Zero-point energy of ³¹P³²S from local energies

The ²Π state of ³¹P³²S, not rotating and with electron spin ignored, is modelled in cm⁻¹ on the whole line by

H = −3.097 d²/dx² + V, V = 43520y² + 600y³ + 500y⁴, y = 1 − e⁻ˣ < 1.

Here x = 1.7(r − 1.912) for a bond length r in Å, and the reduced mass 15.733 u gives the kinetic coefficient K = 3.097. V was fitted to CCSD(T)/def2-TZVPP energies from 1.71 to 2.19 Å (rms error 1 cm⁻¹ about its unrounded minimum) and made to keep a single well outside that range; the rounded numbers define H.

Enclose the lowest eigenvalue E₀, and test the spectroscopic formulas for ³¹P³²S against it. All claims are about this model, not about experiment.

Bounds, including any figure marked "at least", are rounded outwards (lower ones down, upper ones up). Slacks and percentages come from the printed numbers.

Expanding, V = 43520(x² − 0.9862x³ + 0.5741x⁴ + …). Perturbation theory then gives levels Y₀₀ + ωₑ(v + ½) − ωₑxₑ(v + ½)², with ωₑ = 2√(3.097·43520) = 734.2518369, ωₑxₑ = 2.9806853 and Dunham's constant Y₀₀ = 0.0078770.

A Morse curve D(y − η)² has levels (2v + 1)√(KD)(1 − η) − K(v + ½)². With D = 43346 and η = −5×10⁻⁵, V minus that curve is about −0.0001084 − 4.335y + 174y² + 600y³ + 500y⁴, which is at least −0.027 (lowest at y = 0.012). So

E₀ ≥ √(3.097·43346)·1.00005 − 3.097/4 − 0.027 ≥ 365.60.

For A = d/dx + W(y), H = K A†A + U with U = V − KW² + K(1 − y)dW/dy, so E₀ ≥ min U. A linear W repeats the Morse comparison. A term wy² in W would cancel the 600y³ at w ≈ 0.817, and keeps U bounded below for |w| < √(500/3.097) = 12.7. Take

W = −0.49311 + 118.545y + 0.816y²,
U ≈ 366.3808 − 0.004801y − 4.446y² + 0.8375y³ + 497.9y⁴.

U has minima 366.3710 at y = −0.067 and 366.3708 at y = 0.066, so E₀ ≥ 366.370. That removes 98% of the Morse bound's slack. It is still 0.019 under the best upper bound below, 366.3885516. In an uncertified grid solution the discarded K⟨A†A⟩ accounts for under 10⁻⁵ cm⁻¹, and the rest is the mean of U above the bound.

From above, take φ = exp(−118.11x − 118.6e⁻ˣ). Integrating by parts, 237.2⟨yⁿ⁺¹⟩ = (0.98 − n)⟨yⁿ⟩ + n⟨yⁿ⁻¹⟩, so ⟨y⟩ = 0.004132, ⟨y²⟩ = 0.004215503243, ⟨y³⟩ = 1.67085×10⁻⁵ and ⟨y⁴⟩ = 5.31735×10⁻⁵. The kinetic energy is 3.097·118.11/2, and

E₀ ≤ ⟨H⟩ ≈ 182.8933350 + 183.4587011 + 0.0100251 + 0.0265868, at most 366.388649.

The local energy Hφ/φ ≈ 366.561 − 7.346y − 42.28y² + 600y³ + 500y⁴ has variance σ² = 0.20402. Also V ≥ 43300y², which puts E₁ above 1091. Temple's inequality, E₀ ≥ ⟨H⟩ − σ²/(E₁ − ⟨H⟩), then lowers ⟨H⟩ by 0.20402/(1091 − 366.388649) ≈ 0.0002816, to E₀ ≥ 366.388366.

Now multiply φ by a polynomial F(y). Any positive ψ gives Barta's bound E₀ ≥ min Hψ/ψ, which is the factorization with W = −ψ′/ψ; a linear program chooses F for it. Temple's bound uses the F of lowest energy (Ritz's). Each slack is the distance below 366.3885516, relative to the anharmonic shift |E₀ − ωₑ/2| = 0.737.

degree ≤ | Barta | slack | Temple | slack | Ritz (upper) | time
0 | 228.13 | 18800% | 366.388366 | 0.025% | 366.388649 | 200 ms
2 | 365.92 | 64% | 366.38842 | 0.018% | 366.388615 | 500 ms
4 | 366.350 | 5.2% | 366.3885513 | 4.1×10⁻⁵% | 366.3885517 | 500 ms
6 | 366.38812 | 0.059% | 366.3885515 | 1.4×10⁻⁵% | 366.3885516 | 800 ms
8 | 366.388540 | 0.0016% | 366.3885515 | 1.4×10⁻⁵% | 366.3885516 | 1.6 s

Barta's certificate for degree ≤ 6 is F = 1 + 0.0031562y + 0.027878y² − 0.25186y³ − 0.36y⁴ − 0.287y⁵. Its local energy dips to 366.388132 at y = −0.121, 366.388124 at y = −0.006 and 366.388138 at y = 0.102, while φ has an rms width of 0.065 in y. Sturm's theorem shows that neither F nor (H − 366.38812)(Fφ)/φ has a root with y ≤ 1.

Barta's bound passes Temple's for φ alone at degree 8. For ³¹P³²S the best enclosure is 366.3885515 ≤ E₀ ≤ 366.3885516 cm⁻¹. Hence ωₑ/2 = 367.126 is too high by at least 0.73, ωₑ/2 − ωₑxₑ/4 = 366.38075 is too low by at least 0.0078 and ωₑ/2 − ωₑxₑ/4 + Y₀₀ = 366.3886241 is too high by at least 7.2×10⁻⁵.

Gaps and ratios use the printed bounds unless stated. Intermediate decimals and uncertified values are each rounded from full precision, but the tested formulas use the printed constants. The final lower bound is the table's at degree 6, and the worked certificates are lower rungs.